Two-sided Dirac bounds for a muon bound to a Gaussian U nucleus

In the continuum in three dimensions (ħ = c = 1, unit mass), the radial Dirac equations are G′ + κG/r = (1 + E − V)F and F′ − κF/r = (1 − E + V)G, with V = −0.672 erf(0.4r)/r. This models a fixed nucleus with Z = 92, with rounded parameters and no other forces, and mc² is taken as 105.7 MeV. Bound the lowest level above −1 for κ = −3 (3d5/2), κ = 2 (3d3/2) and κ = −4 (4f7/2). Errors are relative to the binding energy 1 − E.

Bounds are rounded outwards (lower ones down, upper ones up). Errors come from the printed numbers.

Eliminating F shows that Q = ∫[(G′ + κG/r)²/(1 + E − V) + (1 − E + V)G²] dr vanishes on an eigenfunction. Its denominator is positive for E > −1, as V ≤ 0. Completing the square with any guess y(r) for −F/G gives Q ≥ ∫(1 + y²)(L − E)G² dr, where L = V + (1 − y² + y′ − 2κy/r)/(1 + y²). So E ≥ inf L. Since Q falls as E rises, any G with Q < 0 at a trial energy under 1 puts a level below it (Talman's minimax). Averages are taken in G². From a simple start, and with coefficients from convex optimization, each step adds the term that does best and can be rounded and proved in interval arithmetic, with near ties going to the shorter formula. A few of the others, picked by rank, are compared with it, using unrounded and uncertified optima. The tables give L at a few radii, the lower bound's error, and the time to round and prove it. Errors are measured from the middle of a validated node count's interval.

Take κ = −3 (3d5/2). As V ≥ −0.672/r, E ≥ √(1 − (0.672/3)²) ≥ 0.974589 (0.24%).
1. With y = 0.11344, y′ + 6y/r = 0.68064/r and L ≥ 0.974588, tightest at r ≈ 9.0.
2. Adding e^(−0.5r) removes 16% of the error. That gain would be 14% as large with r e^(−0.5r) and under 1% with r/(0.5 + r). With y = 0.11336 − 0.017e^(−0.5r), y′ + 6y/r = 0.68016/r + 0.0085(r − 12)e^(−0.5r)/r and L ≥ 0.974598, tightest at r ≈ 6.1 and 15.
A node count gives 0.97464941 < E < 0.97464942.
step | L(5) | L(9.5) | L(15) | L(21) | L(30) | error | time
1 | 0.975217 | 0.974589 | 0.974589 | 0.974589 | 0.974589 | 0.24% | 20 ms
2 | 0.974850 | 0.974624 | 0.974599 | 0.974603 | 0.974609 | 0.20% | 0.1 s
G = r³ e^(−0.23r) has ⟨V⟩ ≈ −0.051459629 and ⟨0.23²/(1.9746527 − V)⟩ ≈ 0.026112301, whose sum is below −0.0253473, so E ≤ 0.9746527 (0.013%). G = r^2.96 e^(−0.225r) has ⟨V⟩ ≈ −0.051020582 and ⟨(0.04/r + 0.225)²/(1.9746519 − V)⟩ ≈ 0.025672389, whose sum is below −0.0253481, so E ≤ 0.9746519 (0.0098%). The Schrödinger equation gives about 0.974961, rest mass included, which these bounds exclude even without the node count.

Take κ = 2 (3d3/2).
1. With y = −2.196/r + 0.1, y′ − 4y/r = 10.98/r² − 0.4/r and L ≥ 0.9728, tightest at r ≈ 13.
2. Adding e^(−0.1r) removes 96% of the error. That gain would be 98% as large with r/(5 + r). With y = −2.195/r + 0.1062 − 0.0381e^(−0.1r), y′ − 4y/r = 10.975/r² − 0.4248/r + 0.00381(40 + r)e^(−0.1r)/r and L ≥ 0.97399, tightest at r ≈ 9.4 and 19.
A node count gives 0.97403549 < E < 0.97403550.
step | L(5) | L(9) | L(14) | L(21) | L(30) | error | time
1 | 0.9820 | 0.9740 | 0.9729 | 0.9738 | 0.9750 | 4.8% | 0.1 s
2 | 0.974065 | 0.973991 | 0.974001 | 0.973995 | 0.974141 | 0.18% | 0.2 s
G = r³ e^(−0.24r) has ⟨V⟩ ≈ −0.05368381 and ⟨(5/r − 0.24)²/(1.97405 − V)⟩ ≈ 0.02773368, whose sum is below −0.02595, so E ≤ 0.97405 (0.056%). G = r^2.93 e^(−0.23r) has ⟨V⟩ ≈ −0.052676154 and ⟨(4.93/r − 0.23)²/(1.974039 − V)⟩ ≈ 0.026715104, whose sum is below −0.025961, so E ≤ 0.974039 (0.013%).

Take κ = −4 (4f7/2). As V ≥ −0.672/r, E ≥ √(1 − (0.672/4)²) ≥ 0.98578699 (0.0023%).
1. With y = 0.0846012, y′ + 8y/r = 0.6768096/r and L ≥ 0.98578698, tightest at r ≈ 10.
A node count gives 0.985787314 < E < 0.985787315.
step | L(10) | L(17) | L(25) | L(36) | L(50) | error | time
1 | 0.98578699 | 0.98578699 | 0.98578700 | 0.98578700 | 0.98578700 | 0.0024% | 20 ms
G = r⁴ e^(−0.17r) has ⟨V⟩ ≈ −0.0285597108 and ⟨0.17²/(1.9857878 − V)⟩ ≈ 0.0143474855, whose sum is below −0.0142122, so E ≤ 0.9857878 (0.0034%). G = r^3.95 e^(−0.168r) has ⟨V⟩ ≈ −0.02858094768 and ⟨(0.05/r + 0.168)²/(1.9857874 − V)⟩ ≈ 0.01436830847, whose sum is below −0.0142126, so E ≤ 0.9857874 (0.00060%).

Without the node counts, the best bounds above put E(2) − E(−3) between −0.070 and −0.059 MeV, which fixes the sign of this spin–orbit splitting, and E(−4) − E(2) between 1.2417 and 1.2470 MeV.